A quantum Hall bilayer at total filling 2/5 of the n = 2 Landau level, with bare Coulomb repulsion

Spin-polarized electrons, half in each of two infinite planes, are confined to the n = 2 Landau level, at total filling ν = 2/5, with no tunnelling. Lengths are in magnetic lengths ℓ, and energies in e²/ℓ. The pair potential is v(r) = 1/r, with transform v̂(k) = 2π/k. The level's form factor is F = 1 − x + (1/8)x², with x = k². Between the layers it is v_o = v(√(r² + d²)), for separations d = 0.3, 1 and 2. We bound ε, the least interaction energy per particle less the uniform mean field, in this projected model.

Bounds are rounded outwards: lower ones and their terms down, and upper ones (the trial states' energies) up. Gaps and percentages come from the printed numbers.

A particle has on average aₘ ≥ 0 partners of relative angular momentum m in its own layer, and bₘ ≥ 0 in the other. The guiding centres Rⱼ have three nonnegative structure factors s = ⟨|Σⱼσⱼ exp(ik·Rⱼ)|²⟩/N, averaged over angles. In s₊, σ = 1 and the mean density's peak is removed; in s₋, σ = ±1 by layer; and in sₓ, σ flips the layer. With [f] = ∫s f exp(−x/2) dx, x = k² and Laguerre's Lₘ(x),

aₘ = 2/5 − 2(−1)ᵐ + ([Lₘ]₊ + [Lₘ]₋)/2, bₘ = 2/5 + ([Lₘ]₊ − [Lₘ]₋)/2, [Lₘ]ₓ = (−1)ᵐ(2 − bₘ).

The last relation holds because swapping a pair's labels is, by the statistics, swapping its positions. Likewise aₘ = 0 for even m. With U_± = F²(v̂ ± v̂_o)/(8π), ε = ε₀ + ([U₊]₊ + [U₋]₋)/2, where ε₀ = −½∫(U₊ + U₋) exp(−x/2) dx = −0.40146, rounded down. Since s ≥ 0, any W ≤ U has [W] ≤ [U], and any Y ≥ 0 has [Y] ≥ 0. A certificate is a W whose moment the constraints bound from below. Interval arithmetic proves each inequality for all x > 0.

d = 0.3.
W₊ = 0.04505L₀ − 0.00005L₁ + 0.02695L₂ + 0.0056L₃ + 0.03835L₄ + 0.0062L₅ = 0.1221 − 0.25505x + 0.33585x²/2 − 0.221x³/6 + 0.06935x⁴/24 − 0.0062x⁵/120 ≤ U₊
W₋ = 0.02075L₀ + 0.00005L₁ + 0.01275L₂ + 0.0022L₃ + 0.01875L₄ + 0.0018L₅ = 0.0563 − 0.11615x + 0.14985x²/2 − 0.0952x³/6 + 0.02775x⁴/24 − 0.0018x⁵/120 ≤ U₋
Y = 0.0002L₀ − 0.0001L₁ + 0.0002L₂ + 0.0001L₄ − 0.0001L₅ = 0.0003 − 0.0002x − 0.0002x²/2 + 0.0006x³/6 − 0.0004x⁴/24 + 0.0001x⁵/120 ≥ 0

x | 0.5 | 1.2 | 1.4 | 2 | 4.9 | 7 | 10 | 12.8
U₊ | 0.1805 | 0.0002 | 0.0086 | 0.0731 | 0.1382 | 0.0021 | 1.343 | 7.065
W₊ | 0.0321 | 0.0001 | 0.0039 | 0.0336 | 0.0907 | 0.0008 | 1.260 | 6.939
U₋ | 0.0191 | 0.00003 | 0.0015 | 0.0153 | 0.0443 | 0.0008 | 0.5934 | 3.465
W₋ | 0.0150 | −0.0002 | 0.0014 | 0.0148 | 0.0436 | −0.0036 | 0.5831 | 3.454
Y | 0.0002 | 0.0001 | 0.00004 | 0.0001 | 0.0014 | 0.0023 | 0.0050 | 0.0300

So [W₊]₊ + [W₋]₋ − [Y]ₓ = 0.2922 − 0.2442ν + 0.0245b₀ + 0.0144b₂ + 0.0078a₃ + 0.0034b₃ + 0.0197b₄ + 0.008a₅ + 0.0045b₅, and ε ≥ −0.40146 + 0.09726 = −0.30420.

d = 1.
W₊ = 0.0395L₀ + 0.023L₂ + 0.008L₃ + 0.032L₄ + 0.006L₅ = 0.1085 − 0.228x + 0.299x²/2 − 0.196x³/6 + 0.062x⁴/24 − 0.006x⁵/120 ≤ U₊
W₋ = 0.0385L₀ + 0.021L₂ + 0.008L₃ + 0.031L₄ + 0.006L₅ = 0.1045 − 0.22x + 0.291x²/2 − 0.192x³/6 + 0.061x⁴/24 − 0.006x⁵/120 ≤ U₋
Y = 0.001L₀ ≥ 0

x | 0.5 | 1.2 | 1.3 | 2.3 | 5 | 6.2 | 9.7 | 13
U₊ | 0.1490 | 0.0001 | 0.0023 | 0.0820 | 0.0947 | 0.0170 | 0.7856 | 5.930
W₊ | 0.0280 | −0.0010 | 0.0002 | 0.0466 | 0.0810 | 0.0155 | 0.7258 | 5.859
U₋ | 0.0506 | 0.0001 | 0.0012 | 0.0525 | 0.0765 | 0.0144 | 0.7188 | 5.617
W₋ | 0.0270 | −0.0001 | 0.0012 | 0.0468 | 0.0743 | 0.0046 | 0.6626 | 5.558
Y | 0.0010 | 0.0010 | 0.0010 | 0.0010 | 0.0010 | 0.0010 | 0.0010 | 0.0010

So [W₊]₊ + [W₋]₋ − [Y]ₓ = 0.312 − 0.217ν + 0.002b₀ + 0.002b₂ + 0.016a₃ + 0.001b₄ + 0.012a₅, and ε ≥ −0.40146 + 0.11260 = −0.28886.

d = 2.
W₊ = 0.0421L₀ − 0.00005L₁ + 0.02275L₂ + 0.00955L₃ + 0.03285L₄ + 0.0064L₅ = 0.1136 − 0.2375x + (5/16)x²/2 − 0.20495x³/6 + 0.06485x⁴/24 − 0.0064x⁵/120 ≤ U₊
W₋ = 0.042L₀ + 0.00005L₁ + 0.02255L₂ + 0.00965L₃ + 0.03295L₄ + 0.0065L₅ = 0.1137 − 0.2384x + 0.3142x²/2 − 0.20645x³/6 + 0.06545x⁴/24 − 0.0065x⁵/120 ≤ U₋
Y = 0.0002L₀ − 0.0001L₁ + 0.0001L₂ − 0.0001L₃ + 0.0001L₄ − 0.0001L₅ = 0.0001 + 0.0003x − 0.0006x²/2 + 0.0007x³/6 − 0.0004x⁴/24 + 0.0001x⁵/120 ≥ 0

x | 0.5 | 1.2 | 2.3 | 5.2 | 5.4 | 7 | 9.4 | 13.3
U₊ | 0.1240 | 0.0001 | 0.0705 | 0.0745 | 0.0619 | 0.0015 | 0.5717 | 6.603
W₊ | 0.0298 | 0.00004 | 0.0505 | 0.0735 | 0.0614 | −0.0176 | 0.4983 | 6.585
U₋ | 0.0755 | 0.0001 | 0.0640 | 0.0729 | 0.0607 | 0.0015 | 0.5692 | 6.594
W₋ | 0.0296 | −0.0001 | 0.0506 | 0.0719 | 0.0594 | −0.0219 | 0.4914 | 6.571
Y | 0.0002 | 0.0002 | 0.0002 | 0.0009 | 0.0010 | 0.0015 | 0.0043 | 0.0508

So [W₊]₊ + [W₋]₋ − [Y]ₓ = 0.3248 − 0.2272ν + 0.0003b₀ + 0.0003b₂ + 0.0192a₃ + 0.0129a₅, and ε ≥ −0.40146 + 0.11696 = −0.28450.

Upper bounds come from Hartree–Fock states. In a coherent one every electron is in the layers' even superposition, and in a staggered one each layer has its own shifted copy of the pattern.

State | d = 0.3 | d = 1 | d = 2
coherent uniform occupation | −0.1398 | −0.1213 | −0.1107
coherent stripes | −0.2639 (period 6.2) | −0.2359 (period 6.2) | −0.2146 (period 6.2)
coherent triangular Wigner crystal | −0.2462 | −0.2241 | −0.2055
coherent triangular crystal of 2-particle bubbles | −0.2647 | −0.2375 | −0.2163
coherent triangular crystal of 3-particle bubbles | −0.2685 | −0.2402 | −0.2185
coherent triangular crystal of 4-particle bubbles | −0.2570 | −0.2307 | −0.2109
staggered stripes | −0.2597 (period 12.2) | −0.2292 (period 6.3) | −0.2297 (period 6.2)
staggered triangular Wigner crystal | −0.2492 | −0.2498 | −0.2497
staggered square Wigner crystal | −0.2411 | −0.2454 | −0.2470
staggered square crystal of 2-particle bubbles | −0.2621 | −0.2511 | −0.2429

Optimized lower bounds follow, first from the pair constraints up to a given m, and last with one group of them left out.

Constraints | d = 0.3 | d = 1 | d = 2 | Time
s ≥ 0 alone | −0.4015 | −0.4015 | −0.4015 | –
m ≤ 1 | −0.4015 | −0.4015 | −0.4015 | 0.3 s
m ≤ 3 | −0.4015 | −0.4015 | −0.4015 | 0.3 s
m ≤ 5 | −0.3028 | −0.2855 | −0.2833 | 0.2 s
m ≤ 7 | −0.3018 | −0.2806 | −0.2755 | 0.4 s
m ≤ 11 | −0.3014 | −0.2803 | −0.2752 | 0.5 s
m ≤ 15 | −0.3013 | −0.2801 | −0.2751 | 0.8 s
m ≤ 19 | −0.3013 | −0.2801 | −0.2751 | 0.9 s
m ≤ 19 without the statistics' zeros | −0.3014 | −0.2802 | −0.2751 | –
m ≤ 18 without aₘ ≥ 0 | −0.3105 | −0.3026 | −0.3023 | –
m ≤ 19 without bₘ ≥ 0 | −0.3258 | −0.2828 | −0.2756 | –
m ≤ 19 without sₓ ≥ 0 | −0.3013 | −0.2801 | −0.2751 | –

With gaps relative to the best trial energy:
At d = 0.3, −0.3013 ≤ ε ≤ −0.2685 (12%).
At d = 1, −0.2801 ≤ ε ≤ −0.2511 (12%).
At d = 2, −0.2751 ≤ ε ≤ −0.2497 (10%).

The first amplitudes at the relaxations' optima are uncertified, and 0 means under 0.0005.

m | 0 | 1 | 2 | 3 | 4 | 5 | 6 | 7
pseudopotential Vₘ in a layer | 0.506 | 0.360 | 0.373 | 0.315 | 0.337 | 0.259 | 0.226 | 0.205
d = 0.3, Vₘ across | 0.456 | 0.354 | 0.343 | 0.307 | 0.297 | 0.254 | 0.224 | 0.204
d = 0.3, aₘ | 0 | 0 | 0 | 0 | 0 | 0 | 0 | 2.88
d = 0.3, bₘ | 0 | 1.73 | 0 | 0 | 0 | 0 | 0 | 0.86
d = 1, Vₘ across | 0.370 | 0.319 | 0.295 | 0.272 | 0.252 | 0.230 | 0.211 | 0.195
d = 1, aₘ | 0 | 0.12 | 0 | 0 | 0 | 0 | 0 | 0
d = 1, bₘ | 0 | 1.57 | 0 | 0 | 0 | 0 | 2.06 | 0
d = 2, Vₘ across | 0.289 | 0.264 | 0.245 | 0.229 | 0.214 | 0.201 | 0.189 | 0.178
d = 2, aₘ | 0 | 0.08 | 0 | 0 | 0 | 0 | 0 | 0
d = 2, bₘ | 0 | 1.46 | 0 | 0 | 0 | 0.48 | 1.76 | 0.13